The order of the low levels of Li₂He₂⁸⁺ (line, R = 1 bohr)

Two electrons move in the continuum around fixed nuclei: He(1), Li(1), Li(2) and He(2) lie on a line in that order, with spacing R, where R = 1. In atomic units Ĥ = h₁ + h₂ + 1/r₁₂, with h = −∇²/2 − 2/r_He(1) − 3/r_Li(1) − 3/r_Li(2) − 2/r_He(2). Energies omit the nuclear repulsion, 2·6/1 + 9/1 + 2·6/2 + 4/3 ≈ 28.333. The point group is D∞h, of whose rotations about the z axis only multiples of 45° are used to sort the states. Levels are numbered 1¹Σg⁺, 2¹Σg⁺, … in each sector. How much of their order can be proved?

Bounds are rounded outwards (lower ones down, upper ones up). Gaps come from the printed numbers.

The states of h below −2.68 are counted by the eigenvalues above 1 of its Birman–Schwinger kernel. Expanding that in 2024 Sturmians, with a bound on the rest, shows that eigenvalue number 24 is at most 0.982, so there are only 23: 5×σg + 4×σu + 3×πu + 2×πg + δg + δu. Gaussian orbitals |i⟩ approximate those, and 2×σg + πu + 2×σu + πg more allow for correlation. Bounds on their residuals prove h ≥ Σ eᵢ|i⟩⟨i| − 2.68(1 − P), where P projects on all 31. These are the main ones used below, with their radius about the centre of charge, their mean inverse distance from each kind of centre (which shows where they sit) and their e:

orbital | √⟨r²⟩ | ⟨1/r_He(1)⟩ | ⟨1/r_Li(1)⟩ | e
1σg | 0.674 | 0.74 | 2.08 | −11.086
1σu | 0.856 | 0.85 | 2.02 | −9.520
2σg | 1.46 | 1.30 | 0.91 | −6.794
2σu | 1.56 | 1.30 | 1.03 | −6.147
1πu | 1.1 | 0.63 | 1.04 | −5.931
3σg | 1.4 | 0.56 | 0.92 | −4.819
1πg | 1.5 | 0.69 | 0.83 | −4.626
1δg | 1.7 | 0.51 | 0.68 | −3.761

Without repulsion a configuration has its bare energy, the sum of its e. A state with an electron outside P is only known to lie above −11.086 − 2.68 = −13.766, a ceiling on every bound from these orbitals. Bazley's projection restores part of the repulsion: by Cauchy–Schwarz, 1/r₁₂ is at least the operator that is (Q r₁₂ Q)⁻¹ on a set Q of configurations and 0 elsewhere, so that replacement lowers every level. Here Q holds all 961 products, and the true Ĥ in the same space gives upper bounds (31 s). Each gap is relative to the level's distance below the one-electron ion at −11.084.

level | leading configuration (uncertified) | its bare energy | lower | upper | gap
1¹Σg⁺ | (1σg)² 96% | −11.086 − 11.086 = −22.172 | −20.819 | −20.738 | 0.84%
1³Σu⁺ | 1σg 1σu over 99% | −11.086 − 9.520 = −20.606 | −19.731 | −19.710 | 0.24%
1¹Σu⁺ | 1σg 1σu 96% | −11.086 − 9.520 = −20.606 | −18.968 | −18.815 | 2.0%
2¹Σg⁺ | (1σu)² 92% | −9.520 − 9.520 = −19.040 | −17.803 | −17.686 | 1.8%
1³Σg⁺ | 1σg 2σg 98% | −11.086 − 6.794 = −17.880 | −17.157 | −17.135 | 0.36%
3¹Σg⁺ | 1σg 2σg 95% | −11.086 − 6.794 = −17.880 | −17.033 | −16.964 | 1.2%
2³Σu⁺ | 1σg 2σu 97% | −11.086 − 6.147 = −17.233 | −16.520 | −16.496 | 0.44%
2¹Σu⁺ | 1σg 2σu 88% | −11.086 − 6.147 = −17.233 | −16.419 | −16.354 | 1.2%
1³Πu | 1σg 1πu 99% | −11.086 − 5.931 = −17.017 | −16.153 | −16.126 | 0.54%
1¹Πu | 1σg 1πu 97% | −11.086 − 5.931 = −17.017 | −16.026 | −15.963 | 1.3%
3³Σu⁺ | 1σu 2σg 97% | −9.520 − 6.794 = −16.314 | −15.569 | −15.535 | 0.76%
3¹Σu⁺ | 1σu 2σg 90% | −9.520 − 6.794 = −16.314 | −15.376 | −15.274 | 2.4%
2³Σg⁺ | 1σg 3σg 98% | −11.086 − 4.819 = −15.905 | −15.180 | −15.159 | 0.52%
4¹Σg⁺ | 1σg 3σg 92% | −11.086 − 4.819 = −15.905 | −15.140 | −15.093 | 1.2%
1¹Πg | 1σg 1πg 84% | −11.086 − 4.626 = −15.712 | −15.034 | −15.009 | 0.64%
1³Πg | 1σg 1πg 93% | −11.086 − 4.626 = −15.712 | −15.020 | −14.994 | 0.66%
3³Σg⁺ | 1σu 2σu 98% | −9.520 − 6.147 = −15.667 | −14.952 | −14.920 | 0.83%
5¹Σg⁺ | 1σu 2σu 88% | −9.520 − 6.147 = −15.667 | −14.742 | −14.645 | 2.7%
2³Πg | 1σu 1πu 93% | −9.520 − 5.931 = −15.451 | −14.581 | −14.552 | 0.84%
2¹Πg | 1σu 1πu 82% | −9.520 − 5.931 = −15.451 | −14.493 | −14.426 | 2.0%
1³Δg | 1σg 1δg over 99% | −11.086 − 3.761 = −14.847 | −14.252 | −14.175 | 2.5%
1¹Δg | 1σg 1δg over 99% | −11.086 − 3.761 = −14.847 | −14.249 | −14.162 | 2.8%

The same calculation puts every other level at −14.152 or above, so exactly 8·1 + 4·2 + 6·3 + 4·6 = 58 states lie lower, counting each level's spin and spatial degeneracy. The proved order is 1¹Σg⁺ < 1³Σu⁺ < 1¹Σu⁺ < 2¹Σg⁺ < 1³Σg⁺ < 3¹Σg⁺ < 2³Σu⁺ < 2¹Σu⁺ < 1³Πu < 1¹Πu < 3³Σu⁺ < 3¹Σu⁺ < 2³Σg⁺ < 4¹Σg⁺ < {1¹Πg, 1³Πg} < 3³Σg⁺ < 5¹Σg⁺ < 2³Πg < 2¹Πg < {1³Δg, 1¹Δg}, with overlapping enclosures in braces.

Separate Temple–Lehmann bounds with correlated Gaussians narrow 1¹Σg⁺ to [−20.7445860, −20.7445633], 1³Σu⁺ to [−19.7117118, −19.7116887] and 1¹Σu⁺ to [−18.8275037, −18.8274510].

Where one configuration makes up at least half of both a triplet and a singlet of the same symmetry, the best of these enclosures test Hund's rule. The means are those of the pure configuration in each spin:

configuration | levels | ⟨r₁₂⟩ | ⟨1/r₁₂⟩ | singlet − triplet | lower level
1σg 1σu | 1³Σu⁺, 1¹Σu⁺ | 1.25, 0.709 | 0.910, 1.94 | [0.8841850, 0.8842608] | triplet
1σg 2σg | 1³Σg⁺, 3¹Σg⁺ | 1.52, 1.46 | 0.772, 0.952 | [0.102, 0.193] | triplet
1σg 2σu | 2³Σu⁺, 2¹Σu⁺ | 1.58, 1.55 | 0.761, 0.941 | [0.077, 0.166] | triplet
1σg 1πu | 1³Πu, 1¹Πu | 1.27, 1.14 | 0.916, 1.13 | [0.100, 0.190] | triplet
1σu 2σg | 3³Σu⁺, 3¹Σu⁺ | 1.68, 1.38 | 0.770, 1.01 | [0.159, 0.295] | triplet
1σg 3σg | 2³Σg⁺, 4¹Σg⁺ | 1.50, 1.49 | 0.768, 0.876 | [0.019, 0.087] | triplet
1σg 1πg | 1³Πg, 1¹Πg | 1.54, 1.52 | 0.767, 0.833 | [−0.040, 0.011] | undecided
1σu 2σu | 3³Σg⁺, 5¹Σg⁺ | 1.65, 1.56 | 0.737, 1.02 | [0.178, 0.307] | triplet
1σu 1πu | 2³Πg, 2¹Πg | 1.31, 1.29 | 0.895, 0.996 | [0.059, 0.155] | triplet
1σg 1δg | 1³Δg, 1¹Δg | 1.71, 1.71 | 0.672, 0.690 | [−0.074, 0.090] | undecided